Magnetization steps of spins 1 on a singly bridged pair of triangles

All 6 sites have spin s = 1. H = Σ J Sᵢ·Sⱼ over 7 bonds:
J = 1 on 1–2, 1–3, 2–3, 3–4, 4–5, 4–6, 5–6
Bound the lowest energy E(S) of each total spin. With M the total Sᶻ, which M are provably the ground state's in H − hM?

Bounds on E(S) are rounded outwards (lower ones down, upper ones up), and the largest ε is rounded up. Gaps, steps and percentages come from the printed numbers.

The polarized state has E(6) = 7×1 = 7. A magnon Σ uᵢS⁻ᵢ lowers this by ε if εuᵢ = Σⱼ J sⱼ(uᵢ − uⱼ). Here Σⱼ J sⱼ is 2 on {1,2,5,6} and 3 on {3,4}, which leads to ε(ε − 3)³(ε² − 5ε + 2) = 0. The largest ε is the top root of ε² − 5ε + 2, just under 4.5616. With each spin split into 2s spins 1/2, magnons are bosons whose hard cores and SᶻSᶻ repulsion (J > 0) only raise the energy, so E(6 − k) ≥ 7 − 4.5616k, and ε is the saturation field.

For S = 4, split H − 2M into solvable pieces, whose minima add up to a lower bound. S(A) sums the spins on the sites A, and a ⊗ b → c gives the sizes of two spins and of their sum. M′ is a piece's own M:
  S₃·S₄ is least at 1 ⊗ 1 → 0: −2
  0.5 S(1,2,3)² − 2M′ is least at spin 1: 0.5×2 − 2×1 = −1; likewise S(4,5,6)²
The pieces' fields total 2 on every site. Subtract the squares' s(s+1) terms, 6. The sum is −2 − 2×1 − 6 = −10, so at M = S, E(S) ≥ −10 + 2S.

A moment bound minimizes ⟨H⟩ requiring only ⟨O†O⟩ ≥ 0 for spin polynomials O of a given degree (at degree 3, scalars and vectors on connected sites), and that S² acts as S(S+1) in the moments used. From degree 2 it also uses two facts about a sector's lowest state: ⟨[H, Sᵢ·Sⱼ×Sₖ]⟩ = 0, and ⟨[O, [H, O]]⟩ ≥ 0 for O = Σ c Sᵢ·Sⱼ. At S = 4 the sizes are 5 (<0.1 s), 33 (<0.1 s) and 70 (<0.1 s) moments. Certified bounds on E(S), with the pieces retuned for each S:
S | multiplets | magnons ≥ | pieces ≥ | degree 1 ≥ | degree 2 ≥ | degree 3 ≥ | trial ≤
5 | 5 | 2.438 | 2.000 | −0.398 | 2.404 | 2.438 | 2.439
4 | 15 | −2.124 | −2.000 | −3.001 | −1.098 | −1.002 | −0.999
3 | 29 | −6.685 | −4.000 | −5.001 | −3.461 | −3.328 | −3.272
2 | 40 | −11.247 | −6.000 | −6.501 | −5.111 | −5.010 | −4.999
1 | 36 | −15.808 | −7.000 | −7.501 | −6.221 | −6.154 | −6.136
0 | 15 | −20.370 | −8.000 | −8.001 | −6.751 | −6.646 | −6.645

Relative to the spectrum's width, about 7 + 6.645 = 13.645, the worst gaps to the trial energies are 101% for magnons (at S = 0), 9.9% for pieces (at S = 0), 21% for degree 1 (at S = 5), 1.4% for degree 2 (at S = 3) and 0.41% for degree 3 (at S = 3).

M = S is lowest wherever its trial energy − hS is below the lower bound − hS′ of every other spin S′. That proves these steps below saturation:
  M = 0 between h = 0 and −6.154 + 6.645 = 0.491
  M = 1 between h = −6.136 + 6.646 = 0.51 and −5.01 + 6.136 = 1.126
  M = 2 between h = −4.999 + 6.154 = 1.155 and −3.328 + 4.999 = 1.671
  M = 3 between h = −3.272 + 5.01 = 1.738 and −1.002 + 3.272 = 2.27
  M = 4 between h = −0.999 + 3.328 = 2.329 and 2.438 + 0.999 = 3.437
  M = 5 between h = 2.439 + 1.002 = 3.441 and 7 − 2.439 = 4.561
The widest of these, at 5/6 of the full M, spans 25% of the saturation field.